Nine impenetrable particles of unequal masses

Point particles of masses 3, 3, 6, 3, 6, 2, 2, 3 and 6 keep that order in a hard box of length 1. H = −Σ(1/mᵢ)∂ᵢ², and ψ vanishes at every contact, so this is a billiard in a 9-simplex. Bound its ground energy E, in units of π².

Bounds are rounded outwards (lower ones down, upper ones up). Percentages come from the printed bounds.

Equal masses m are free fermions with E = 285/m, and adding mass lowers E, so 95/2 ≤ E ≤ 285/2.

Let s₀, …, s₉ be the gaps. Their product φ is positive, and its local energy Hφ/φ, whose minimum is a lower bound (Barta), is 2/(3s₀s₁) + 2/(3s₁s₂) + 1/(3s₂s₃) + 2/(3s₃s₄) + 1/(3s₄s₅) + 1/(s₅s₆) + 1/(s₆s₇) + 2/(3s₇s₈) + 1/(3s₈s₉). Apply AM–GM with the weights (8, 6, 4, 7, 4, 8, 7, 6, 6)/56. The resulting monomial is least at s = (8, 14, 10, 11, 11, 12, 15, 13, 12, 6)/112, so π²E ≥ 8×56³/(6⁶·8⁸·10¹⁰·11²²·12²⁴·13¹³·14²¹·15¹⁵·16⁸·18¹²·21⁷·24¹⁶·36⁶)^(1/56), or E ≥ 52.47.

Dropping the kinetic energy of every (k + 1)-th particle turns it into a wall that may stand anywhere. A block between walls costs e/length², and by Hölder the blocks together cost at least (Σ∛e)³. Unequal blocks are triangles and tetrahedra, certified by finite elements. Their e and all cube roots are rounded down.

k | frozen particles | blocks' masses and e | cost
1 | 1, 3, 5, 7, 9 | (3) 1/3; (3) 1/3; (2) 1/2; (3) 1/3 | (0.693 + 0.693 + 0.793 + 0.693)³ ≥ 23.68
1 | 2, 4, 6, 8 | (3) 1/3; (6) 1/6; (6) 1/6; (2) 1/2; (6) 1/6 | (0.693 + 0.550 + 0.550 + 0.793 + 0.550)³ ≥ 30.84
2 | 1, 4, 7 | (3, 6) 1.214; (6, 2) 1.555; (3, 6) 1.214 | (1.066 + 1.158 + 1.066)³ ≥ 35.61
2 | 2, 5, 8 | (3) 1/3; (6, 3) 1.214; (2, 2) 5/2; (6) 1/6 | (0.693 + 1.066 + 1.357 + 0.550)³ ≥ 49.26
2 | 3, 6, 9 | (3, 3) 5/3; (3, 6) 1.214; (2, 3) 2.062 | (1.185 + 1.066 + 1.272)³ ≥ 43.72
3 | 1, 5, 9 | (3, 6, 3) 3.907; (2, 2, 3) 6.125 | (1.575 + 1.829)³ ≥ 39.44
3 | 2, 6 | (3) 1/3; (6, 3, 6) 2.964; (2, 3, 6) 4.415 | (0.693 + 1.436 + 1.640)³ ≥ 53.54
3 | 3, 7 | (3, 3) 5/3; (3, 6, 2) 4.622; (3, 6) 1.214 | (1.185 + 1.665 + 1.066)³ ≥ 60.05
3 | 4, 8 | (3, 3, 6) 3.752; (6, 2, 2) 5.063; (6) 1/6 | (1.553 + 1.717 + 0.550)³ ≥ 55.74

Each particle moves in k of its k + 1 rows, so E ≥ 23.68 + 30.84 ≥ 54.52, E ≥ (35.61 + 49.26 + 43.72)/2 ≥ 64.29 and E ≥ (39.44 + 53.54 + 60.05 + 55.74)/3 ≥ 69.59. From above, try Πsᵃ, with a power a for each gap.

gap | adjacent Σ1/m | a | Σ(1/m)/(2a − 1) | mean s
s₀ | 1/3 | 5/4 | 2/9 | 3.5/39.5 = 0.089
s₁ | 1/3 + 1/3 = 2/3 | 3/2 | 1/3 | 4/39.5 = 0.101
s₂ | 1/3 + 1/6 = 1/2 | 3/2 | 1/4 | 4/39.5 = 0.101
s₃ | 1/6 + 1/3 = 1/2 | 3/2 | 1/4 | 4/39.5 = 0.101
s₄ | 1/3 + 1/6 = 1/2 | 3/2 | 1/4 | 4/39.5 = 0.101
s₅ | 1/6 + 1/2 = 2/3 | 3/2 | 1/3 | 4/39.5 = 0.101
s₆ | 1/2 + 1/2 = 1 | 7/4 | 2/5 | 4.5/39.5 = 0.114
s₇ | 1/2 + 1/3 = 5/6 | 7/4 | 1/3 | 4.5/39.5 = 0.114
s₈ | 1/3 + 1/6 = 1/2 | 3/2 | 1/4 | 4/39.5 = 0.101
s₉ | 1/6 | 1 | 1/6 | 3/39.5 = 0.076

With Σ(2a + 1) = 39.5 and the fourth column's sum, Dirichlet's integral gives π²E ≤ 38.5×37.5×(251/90)/4. A polynomial factor improves on it:

degree | terms | E ≤ | excess over 69.59 | time
0 | 1 | 102.0 | 47% | 7 ms
1 | 10 | 100.9 | 45% | 7 ms
2 | 55 | 93.73 | 35% | 10 ms
3 | 220 | 91.68 | 32% | 90 ms

So 69.59 ≤ E ≤ 91.68, where the lower bound is that of k = 3. The last trial state has the mean gaps (0.084, 0.106, 0.098, 0.098, 0.098, 0.108, 0.124, 0.117, 0.098, 0.069).